Frustrating spins 1/2 on a 6-site fragment of the triangular lattice

All 6 sites have spin s = 1/2. H = Σ J Sᵢ·Sⱼ over 8 bonds:
J = 1 on 1–2, 2–3, 2–4, 3–5, 4–5, 5–6
J = x on 1–3, 3–4
As x rises from 0, bound the first point x* at which the ground state's total spin changes.

Bounds are rounded outwards (lower ones down, upper ones up), and the intercepts and slopes of the states' lines are rounded up. Percentages come from the printed bounds.

Write H = A + xB. For x ≤ 0, Lieb–Mattis applies to the sublattices {1,3,4,6} and {2,5}, of spins 4×1/2 = 2 and 2×1/2 = 1, so S = 1. Let E be the lowest energy with S = 1, and F that of the other 3 sectors. Certified diagonalization (<0.1 s) gives, at x = 0:
S | multiplets | energy ≥ | slope ⟨B⟩ ≤
0 | 5 | −2.119 | 0.224
1 | 9 | −2.452 | 0.475
2 | 5 | −0.867 | 0.467
3 | 1 | 1.499 | 0.501

Split B into solvable pieces, with S(…) summing spins:
  S₃·S(1,4) ≥ −(1/2)×(1 + 1) = −1
So B ≥ −1. By Weyl, F ≥ −2.119 − x while E's state at x = 0 gives E ≤ −2.451 + 0.475x, so x* ≥ 0.332/1.475 ≥ 0.225.

E and F are concave, so they lie above their chords and below their states' lines ⟨A⟩ + x⟨B⟩. The spin holds while one of E's lines is under F's chords, and has changed once one of F's lines is under E's chords. A coarse scan first finds the spin changed at x = 1, so start there.
x = 1: E ≥ −2.015 with line −2.305 + 0.292x, and F ≥ −2.579 (S = 0) with line −1.646 − 0.931x.
  −2.451 + 0.475x minus F's chord is −0.332 at 0 and 0.603 at 1, so x* ≥ 1×0.332/0.935 ≥ 0.35.
  −1.646 − 0.931x minus E's chord is 0.806 at 0 and −0.562 at 1, so x* ≤ 1×0.806/1.368 ≤ 0.59.
x = 0.5: E ≥ −2.219 with line −2.444 + 0.454x, and F ≥ −2.168 (S = 0) with line −1.878 − 0.578x.
  [0, 0.5] is safe: at worst, at 0.5, −2.217 < −2.168.
  −2.444 + 0.454x minus F's chord is −0.049 at 0.5 and 0.589 at 1, so x* ≥ 0.5 + 0.5×0.049/0.638 ≥ 0.538.
  −1.878 − 0.578x minus E's chord is 0.052 at 0.5 and −0.441 at 1, so x* ≤ 0.5 + 0.5×0.052/0.493 ≤ 0.553.
x = 0.56: E ≥ −2.191 with line −2.4422 + 0.4487x, and F ≥ −2.2052 (S = 0) with line −1.8259 − 0.6772x.
  −2.4422 + 0.4487x minus F's chord is −0.04985 at 0.5 and 0.014272 at 0.56, so x* ≥ 0.5 + 0.06×0.04985/0.064122 ≥ 0.5466.
  −1.8259 − 0.6772x minus E's chord is 0.0545 at 0.5 and −0.014132 at 0.56, so x* ≤ 0.5 + 0.06×0.0545/0.068632 ≤ 0.5477.

So 0.5466 ≤ x* ≤ 0.5477. The width is 0.20% of the lower end, and Weyl's bound reached 41% of that end. To first order in x, S = 0 would cross at (−2.119 + 2.452)/(0.475 − 0.224) ≈ 1.33. Classical spins start to cant near 0.500. Further diagonalization finds a ground state with S = 0 at x = 0.549, 1, 1.5, 2, 3, 5 and 10.